Temple's inequality for a three-term power-law potential in three dimensions

(a) A particle in three dimensions has H = −∇² + V with V = 2r³ − 2r − 16/r (ħ²/2m = 1). E₀ is its lowest energy with angular momentum ℓ = 1. Enclose E₀ from the mean and variance of H in simple states, with a proved bound on the next level.
(b) As in (a), with V = 2r³ − 4r − 16/r.

Bounds are rounded outwards (lower ones down, upper ones up), and energy variances are rounded up. Gaps and percentages come from the rounded numbers as printed.

(a) Writing ψ = rYf(r), with Y a spherical harmonic, makes f a radial function in 5 dimensions, with ∇²f = f″ + 4f′/r and weight r⁴.

Let E₁ be the next level in this sector. The Coulomb potential V₀ = −20/r has levels eₙ = −100/(n + 2)². Since
  r(V − V₀ − 4) = 2r⁴ − 2r² − 4r + 4 = (r − 1)²(2r² + 4r + 4) ≥ 0
min–max gives E₁ ≥ −100/9 + 4 = −64/9.

If E₁ ≥ ρ, then (H − E₀)(H − ρ) ≥ 0, so a state of mean energy η < ρ and variance σ² gives Temple's bounds η − σ²/(ρ − η) ≤ E₀ ≤ η. Take ρ = −64/9.

For f = φ = e^(−4r), (H + 16)f = (2r³ − 2r)φ. Averaging over the normalized φ², ⟨rⁿ⁺¹⟩/⟨rⁿ⟩ = (n + 5)/8, so ⟨r⟩ = 5/8, ⟨r²⟩ = 15/32, ⟨r³⟩ = 105/256, ⟨r⁴⟩ = 105/256 and ⟨r⁶⟩ = 4725/8192. Then
  (f, (H + 16)f) = ⟨2r³ − 2r⟩ = 105/128 − 5/4 = −55/128
  ‖(H + 16)f‖² = ⟨4r⁶ − 8r⁴ + 4r²⟩ = 4725/2048 − 105/32 + 15/8 = 1845/2048
so η = −16 − 55/128 = −2103/128 and σ² = 1845/2048 − (55/128)² < 0.717. Thus E₀ ≥ −2103/128 − 0.717/(−64/9 + 2103/128) > −16.507.

So −16.507 ≤ E₀ ≤ −16.429, a gap of 0.46% of the kinetic energy (16.9). Numerically (uncertified) E₀ ≈ −16.4762. On the same scale the lower bound misses it by 0.18%, and the upper by 0.28%. By Eckart's inequality this state has a squared overlap of at least (ρ − η)/(ρ − E₀) ≥ (10735/1152)/(−64/9 + 16.507) ≥ 0.9917 with the true one.

(b) The Coulomb potential V₀ = −20/r has levels eₙ = −100/(n + 2)². Since
  r(V − V₀ − 3/2) = 2r⁴ − 4r² − 3r/2 + 4 = r(r − 1)²(2r + 4) + 2(r − 11/8)² + 7/32 ≥ 0
min–max gives E₁ ≥ −100/9 + 3/2 = −173/18.

Take ρ = −173/18.

For f = φ = e^(−4r), (H + 16)f = (2r³ − 4r)φ. Averaging over the normalized φ², ⟨rⁿ⁺¹⟩/⟨rⁿ⟩ = (n + 5)/8, so ⟨r⟩ = 5/8, ⟨r²⟩ = 15/32, ⟨r³⟩ = 105/256, ⟨r⁴⟩ = 105/256 and ⟨r⁶⟩ = 4725/8192. Then
  (f, (H + 16)f) = ⟨2r³ − 4r⟩ = 105/128 − 5/2 = −215/128
  ‖(H + 16)f‖² = ⟨4r⁶ − 16r⁴ + 16r²⟩ = 4725/2048 − 105/16 + 15/2 = 6645/2048
so η = −16 − 215/128 = −2263/128 and σ² = 6645/2048 − (215/128)² < 0.424. Thus E₀ ≥ −2263/128 − 0.424/(−173/18 + 2263/128) > −17.733.

So −17.733 ≤ E₀ ≤ −17.679, a gap of 0.34% of the kinetic energy (15.8). Numerically (uncertified) E₀ ≈ −17.6991. On the same scale the lower bound misses it by 0.21%, and the upper by 0.13%. By Eckart's inequality this state has a squared overlap of at least (ρ − η)/(ρ − E₀) ≥ (9295/1152)/(−173/18 + 17.733) ≥ 0.9934 with the true one.